Quantum energy of a crystal with the half-Heusler structure at T = 1/10

An infinite crystal has lattice vectors (0, 2, 2), (2, 0, 2) and (2, 2, 0), with A of mass 4 at (0, 0, 0), B of mass 1 at (1, 1, 1) and C of mass 8 at (2, 2, 2). Each pair along a unit vector n has energy ½κ(n·(u − u′))² in its displacements, with κ = 3 at distance √3 and κ = 1 at distance 2. With ħ and Boltzmann's constant 1, bound W, the excess of the quantum over the classical mean energy per mode.

Bounds are rounded outwards (lower ones down, upper ones up), and the gaps between them come from the printed numbers.

W is the mean of g = T(y coth y − 1), y = 5√x, over the eigenvalues x = ω² of D, the matrix of force constants with each row divided by the mass of its site. As a sum of 2Tx/(x + ν²) over Matsubara frequencies ν, g(x) has derivatives of alternating sign. Since (a − b)² ≤ 2a² + 2b² for each spring, x is at most twice the highest ω² of one atom with the rest clamped, so x ≤ 16.

Site A has four springs of 3 to mass 1 and six springs of 1 to mass 8, so its own block of D has eigenvalues 3/2, 3/2, 3/2 and it adds to tr D² 3×(3/2)² + 4×9/4 + 6×1/32 = 255/16.
Site B has four springs of 3 to mass 8 and four springs of 3 to mass 4, so its own block of D has eigenvalues 8, 8, 8 and it adds to tr D² 3×8² + 4×9/8 + 4×9/4 = 411/2.
Site C has four springs of 3 to mass 1 and six springs of 1 to mass 4, so its own block of D has eigenvalues 3/4, 3/4, 3/4 and it adds to tr D² 3×(3/4)² + 4×9/8 + 6×1/32 = 51/8.

For k = 0, 1, …, the moments mₖ = ⟨xᵏ⟩ begin 1, 41/12, 405/16, 20539/96, 22091/12, 97617247/6144. The means of (16 − x)xᵏ begin 151/12, 1409/48, 18341/96, 6329/4, 27784075/2048.

A Gauss, Radau or Lobatto rule replaces the spectrum by a few weighted nodes with the same moments up to order K, fixing none, one or both ends of x's range as nodes. The others are the roots of a polynomial that is orthogonal under the weight which vanishes at those ends. The rule integrates a Hermite interpolant of g, whose remainder has one sign, so rules with a node at 0 give lower bounds and the others upper bounds.
K = 1: Lobatto gives (151/192) g(0) + (41/192) g(16), so W ≥ 0.405.
   Gauss gives g(41/12), so W ≤ 0.825.
K = 2: Radau gives 0.5388 g(0) + 0.4612 g(1215/164), so W ≥ 0.581.
   Radau gives 0.9207 g(1409/604) + 0.07931 g(16) ≈ 0.611 + 0.151, so W ≤ 0.762.
K = 3: Lobatto gives 0.5046 g(0) + 0.47518 g(6.509) + 0.020249 g(16) ≈ 0 + 0.559 + 0.038, so W ≥ 0.597.
   Gauss, from the roots of 31424x² − 293676x + 207973, gives 0.6610 g(0.7719) + 0.3390 g(8.574) ≈ 0.2244 + 0.4624, so W ≤ 0.687.
K = 4: Radau, from the roots of 831892x² − 8057014x + 7598519, gives 0.1484 g(0) + 0.5193 g(1.059) + 0.3323 g(8.626) ≈ 0 + 0.215 + 0.455, so W ≥ 0.670.
   Radau, from the roots of x² − 9.2724x + 6.4475, gives 0.6579 g(0.7572) + 0.3414 g(8.515) + 0.0006953 g(16) ≈ 0.221 + 0.464 + 0.001, so W ≤ 0.686.

Gaps are relative to the last row's midpoint, W ≈ 0.678, and some odd K are skipped.
K | W ≥ | W ≤ | gap/W
5 | 0.6712 | 0.6813 | 1.5%
6 | 0.6733 | 0.6803 | 1.0%
7 | 0.6739 | 0.6787 | 0.71%
8 | 0.6775 | 0.6786 | 0.16%
10 | 0.67780 | 0.67819 | 0.058%
12 | 0.67802 | 0.67815 | 0.019%
These rules and 12 exact moments took 1 s. The Wigner–Kirkwood series begins 205/72 − 1125/32 + 12836875/18144 − 69034375/4536 ≈ −14544, with growing terms. Over a range of T, K = 8 gives:
T | W ≥ | W ≤
2/5 | 0.459446 | 0.459447
1/5 | 0.589694 | 0.589758
1/10 | 0.6775 | 0.6786
1/20 | 0.7253 | 0.7281
1/40 | 0.7493 | 0.7531

Taking diagonal elements on C alone, with moments 1, 3/4, 17/8, 967/64, 65435/512, 2262433/2048, …, bounds its kinetic energy per coordinate: 0.193532 ≤ ⟨p²/2m⟩ ≤ 0.193594, where classically it is 1/20.